The mixture A₆B in a two-dimensional trap, with Gaussian forces

Six bosons A of mass 1 and one particle B of mass 1 move in ℝ², each with p²/2m + ½mx² (ħ = ω = 1). A pair at distance r has V = 0 for AA and V = −2 exp(−r²) for AB. E is the ground-state energy.

Bounds, including those on the pairs' levels, are rounded outwards (lower ones down, upper ones up). The gap and percentages come from the printed numbers.

The total mass is 6 + 1 = 7. Post's identity makes H − 1 a sum of pair terms ½wp² + ½kr² + V, with k = mm′/7 and w = (m + m′)²/(7mm′). Bazley's projection certifies their levels.
pair | number | k | w | √(wk) | first order | level ≥
AA | 15 | 1/7 | 4/7 | 0.2857 | 0.2857 + 0 | 0.2857
AB | 6 | 1/7 | 4/7 | 0.2857 | 0.2857 − 0.6667 | −0.7422
So E ≥ 1 + 15 × 0.2857 − 6 × 0.7422 = 0.8323.

The internal kinetic energy of A₆ can be reshared, since any normalized mix of pᵢ − P/N, pⱼ − P′/N′ and two species' relative momentum is conjugate to r, with P and P′ their total momenta. A share s from N bosons of total mass M gives like pairs w = 4s/M, and n unlike pairs √w = Σ√(s(N − 1)²/Mn) + √((M + M′)²/7MM′n). A gives 0.44 (was 6/7) to AA and 0.56 (was 1/7) to AB (0.22 s to optimize).
pair | w, rounded down | √(wk) | first order | level ≥
AA | 0.44 × 2/3 ≥ 0.29333 | 0.2047 | 0.2047 + 0 | 0.2047
AB | [√(0.56 × 25/36) + √(7/36)]² ≥ 1.1333 | 0.4024 | 0.4024 − 0.5240 | −0.3838
Now E ≥ 1 + 15 × 0.2047 − 6 × 0.3838 = 1.7677.

From above take exp(−½Σar²), with a = 0.17 for AA and 0.4 for AB. A pair has ⟨r²⟩ = R and ⟨exp(−r²)⟩ = (1 + R)^(−1), where R is its resistance in a network of conductances a. Modes within A have stiffness 6 × 0.17 + 1 × 0.4 = 1.42. Energies are rounded up.
pair | R | (1/2)a(1/m + 1/m′) | (1/2)kR | ⟨V⟩ | all such pairs
AA | 2/1.42 ≈ 1.4085 | 0.17000 | 0.10061 | 0 | 4.05915
AB | (5/6)/1.42 + 1/2.400 ≈ 1.003521 | 0.40000 | 0.07169 | −0.99824 | −3.15930
With the centre of mass, E ≤ 1.8999.

So 1.7677 ≤ E ≤ 1.8999. The gap 0.1322 is 2.2% of the trial state's Σ|⟨V⟩| = 5.99, and resharing closed 88% of Post's. Gaussians of the unrounded widths overshoot the reshared levels by totals of 0.0006 for AA and 0.1315 for AB, leaving 0.0001 for the trial state's extra kinetic energy and rounding.

Changing only AB gives:
V for AB | A's share to AB | Post | reshared | upper
2 exp(−r²) | 0.12 | 9.004 | 9.005 | 9.902
−exp(−r²) | 0.37 | 4.367 | 4.627 | 4.696
−4 exp(−r²) | 0.76 | −7.500 | −4.891 | −4.711